Building a superpotential for a charge screened by an exponential cloud, one function at a time

In the continuum in three dimensions, H = −½∇² + V(r) in atomic units, with V(r) = −(1/r + 0.5)e^(−r). Bound the lowest level E with ℓ = 0 by factorizing H. Errors are relative to the binding energy.

Bounds are rounded outwards (lower ones down, upper ones up). Errors come from the printed numbers, unless stated otherwise.

For ℓ = 0 and any φ(r), let A = d/dr − 1/r + φ. On reduced radial functions H = ½A†A + L, where L = V + ½(φ′ + 2φ/r − φ²), so E ≥ inf L (Barta), as A†A ≥ 0. If the solution of Au = 0 has a finite norm and energy, it gives the upper bound ⟨L⟩. Maximizing inf L is a convex problem. Of 27 candidate terms, each step adds the one that does best and can be rounded and proved in interval arithmetic, with near ties going to the shorter formula. A few of the others, picked by rank, are compared with it, using unrounded and uncertified optima. The tables give each step's bounds, L at a few radii, and the time to round and prove the lower bound. Errors are measured from the middle of the node count's interval.

1. Alone, 1/(5 + r) leaves an error of 27%. Using e^(−0.2r) instead would make it 1.5 times as large, and using 1/√r instead would make it 11 times as large. With φ = 5.6/(5 + r), L = 5.6/(r(5 + r)) − 18.48/(5 + r)² − e^(−r)/r − 0.5e^(−r) ≥ −0.132, tightest at r ≈ 0.99. Here u = r (5 + r)^(−5.6).
2. Adding 1/(2 + r) removes 92% of the error. That gain would be 95% as large with r/√(4 + r²), 83% with a constant and under 1% with 1/r. With φ = 7.35/(5 + r) − 0.94/(2 + r), L = −0.94/(r(2 + r)) + 7.35/(r(5 + r)) + 0.0282/(2 + r)² + 6.909/((2 + r)(5 + r)) − 30.68625/(5 + r)² − e^(−r)/r − 0.5e^(−r) ≥ −0.1059, tightest at r ≈ 1.4. Here u = r (2 + r)^(0.94) (5 + r)^(−7.35).
3. Adding e^(−0.2r) removes 56% of the error. That gain would be 93% as large with a constant, 72% with r e^(−0.04r²) and 43% with 1/r. With φ = 8/(5 + r) − 0.91/(2 + r) − 0.145e^(−0.2r), L = −0.145e^(−0.2r)/r + 0.0145e^(−0.2r) − 0.91/(r(2 + r)) + 8/(r(5 + r)) − 0.0105125e^(−0.4r) − 0.13195e^(−0.2r)/(2 + r) + 1.16e^(−0.2r)/(5 + r) + 0.04095/(2 + r)² + 7.28/((2 + r)(5 + r)) − 36/(5 + r)² − e^(−r)/r − 0.5e^(−r) ≥ −0.1046, tightest at r ≈ 0.77 and 2.5.
4. Adding r e^(−0.04r²) removes 48% of the error. That gain would be 95% as large with r/√(1 + r²). With φ = 10/(5 + r) − 1.04/(2 + r) − 0.48e^(−0.2r) − 0.01503r e^(−0.04r²), φ′ = −10/(5 + r)² + 1.04/(2 + r)² + 0.096e^(−0.2r) + 0.0006012(2r² − 25)e^(−0.04r²) and L ≥ −0.10411, tightest at r ≈ 0.95 and 3.6.
5. Adding 1/(0.5 + r) removes 88% of the error. That gain would be 99% as large with r e^(−2r). With φ = 10.41/(5 + r) − 1.228/(2 + r) − 0.4914e^(−0.2r) − 0.02051r e^(−0.04r²) + 0.0124/(0.5 + r), φ′ = −10.41/(5 + r)² + 1.228/(2 + r)² + 0.09828e^(−0.2r) + 0.0008204(2r² − 25)e^(−0.04r²) − 0.0496/(1 + 2r)² and L ≥ −0.103649, tightest at r ≈ 1.0 and 2.6.

A validated node count gives −0.103587627 < E < −0.103587626.
step | lower | error | upper | error | L(0.2) | L(0.77) | L(1.6) | L(3.1) | L(7) | time
1 | −0.132 | 27% | −0.1024 | 1.1% | 0.198 | −0.127 | −0.121 | −0.096 | −0.062 | 20 ms
2 | −0.1059 | 2.2% | −0.10339 | 0.19% | −0.0972 | −0.1050 | −0.1058 | −0.1032 | −0.0768 | 60 ms
3 | −0.1046 | 0.98% | −0.103501 | 0.084% | −0.1011 | −0.1046 | −0.1042 | −0.1042 | −0.0838 | 80 ms
4 | −0.10411 | 0.50% | −0.1035850 | 0.0025% | −0.09727 | −0.10395 | −0.10370 | −0.10402 | −0.10132 | 0.2 s
5 | −0.103649 | 0.059% | −0.10358664 | 0.00095% | −0.103494 | −0.103619 | −0.103610 | −0.103619 | −0.103276 | 0.4 s

Refitting without one term multiplies the final unrounded error by 76 (1/(5 + r)), 55 (1/(2 + r)), 23 (e^(−0.2r)), 17 (r e^(−0.04r²)) and 8.7 (1/(0.5 + r)). At step 5 the dual optimum (uncertified), the lowest-energy distribution that these terms can't rule out, puts probabilities 0.052, 0.460, 0.439 and 0.049 at r ≈ 0.255, 1.00, 2.61 and 6.00. Its ⟨r⟩ ≈ 1.91 and ⟨V⟩ ≈ −0.461 compare with the true 1.91 and −0.461.